First stop band for sound in a laminate of five layers

Longitudinal waves cross an infinite laminate of period 1, obeying −(p u′)′ = λ w u with λ = (2πν)². Its layers have thicknesses d = 0.05, 0.35, 0.25, 0.2 and 0.15, moduli p = 50, 2, 1, 4 and 4, and densities w = 12, 3, 12, 5 and 1.5. Bound the frequencies ν₁ and ν₂ at the edges of the first gap.

Bounds are rounded outwards (lower ones down, upper ones up). Percentages come from the printed numbers, and those after “at least” are rounded down.

The edges are the two lowest antiperiodic eigenvalues λⱼ = 1/xⱼ, and by Hadamard's theorem the period's transfer matrix has (2 + tr T)/4 = Π(1 − λxⱼ). A layer with r = d/p, m = wd and φ² = λrm multiplies (u, pu′) by [[cos φ, r sin φ/φ], [−λm sin φ/φ, cos φ]]. The running product T is a power series with exact rational coefficients, shown here cut short and rounded:

through layer | r | m | T₁₁ | T₁₂ | T₂₁ | T₂₂
1 | 0.001 | 0.6 | 1 − 0.0003λ + 1.5000×10⁻⁸λ² | 0.001 − 0.0000001λ | −0.6λ + 0.00006λ² | 1 − 0.0003λ + 1.5000×10⁻⁸λ²
2 | 0.175 | 1.05 | 1 − 0.197175λ + 0.0046605λ² | 0.176 − 0.0055039λ | −1.65λ + 0.087656λ² | 1 − 0.093225λ + 0.0014667λ²
3 | 0.25 | 3 | 1 − 0.984675λ + 0.17552λ² | 0.426 − 0.12606λ | −4.65λ + 1.6729λ² | 1 − 0.996225λ + 0.14238λ²
4 | 0.05 | 1 | 1 − 1.2422λ + 0.28582λ² | 0.476 − 0.18694λ | −5.65λ + 2.7822λ² | 1 − 1.4472λ + 0.29699λ²
5 | 0.0375 | 0.225 | 1 − 1.4583λ + 0.39569λ² | 0.5135 − 0.24327λ | −5.875λ + 3.0858λ² | 1 − 1.5585λ + 0.34532λ²

The full, unrounded product has
(2 + tr T)/4 ≈ 1 − 0.7542031 λ + 0.1852522 λ² − 0.01796108 λ³ + 0.0009251694 λ⁴ − 2.943600×10⁻⁵ λ⁵ + …

The xⱼ are the Green's operator's eigenvalues, all positive, and Newton's identities give its traces sₙ = Σ xⱼⁿ:
s₁ = Σr Σm/4 = 0.5135×5.875/4 = 0.754203125
s₂ ≈ 0.7542031 s₁ − 0.1852522 × 2 ≈ 0.1983179
s₃ ≈ 0.7542031 s₂ − 0.1852522 s₁ + 0.01796108 × 3 ≈ 0.06373743
s₄ ≈ 0.7542031 s₃ − 0.1852522 s₂ + 0.01796108 s₁ − 0.0009251694 × 4 ≈ 0.02117777
s₅ ≈ 0.7542031 s₄ − 0.1852522 s₃ + 0.01796108 s₂ − 0.0009251694 s₁ + 2.943600×10⁻⁵ × 5 ≈ 0.007176259

Since x₁ ≤ s₁, ν₁ ≥ 0.183 (Lyapunov, Krein). The ratio sₙ/sₙ₋₁ bounds x₁ from below, being a weighted mean of the xⱼ. Likewise the roots of (s₃ − xs₂)(s₅ − xs₄) = (s₄ − xs₃)² are Ritz values, and bound x₁ and x₂ from below. From these s₂ to s₅, x² − 0.533669x + 0.0647291 ≈ 0, so x₁ ≥ 0.34728 and x₂ ≥ 0.186. Each leaves less of s₅ for the other: x₁⁵ + x₂⁵ ≤ s₅, with x₂ ≤ x₁, gives x₁ ≤ 0.37021 and x₂ ≤ 0.293. The exact traces confirm all four. Without rounding, in terms of ν = 1/(2π√x), and ending at other traces, against a true gap of about 0.04880 (uncertified, from the roots of 2 + tr T):

last trace | ν₁ | ν₂ | share of the gap proved
1 | ≥ 0.183 | ≥ 0.259 | none
2 | [0.238, 0.311] | ≥ 0.283 | none
3 | [0.251, 0.281] | ≥ 0.284 | 6.15%
4 | [0.257, 0.276] | [0.287, 0.734] | 22.5%
5 | [0.2615, 0.2701] | [0.294, 0.369] | 49.0%
6 | [0.2645, 0.2661] | [0.307, 0.321] | 83.8%
7 | [0.26514, 0.26530] | [0.3129, 0.3149] | 97.5%
8 | [0.265205, 0.265220] | [0.31387, 0.31412] | 99.7%
9 | [0.2652108, 0.2652122] | [0.313991, 0.314024] | 99.96%

Nine traces take 36 ms and forbid 0.2652122 < ν < 0.313991, a band 17% as wide as its central frequency. By their upper bounds, the two edges supply at least 47% and 34% of s₁, and 73% and 26% of s₃. The travel time is Σ√(rm) ≈ 0.0245 + 0.429 + 0.866 + 0.224 + 0.0919, so Bragg's condition gives ν ≈ 0.306, inside the gap.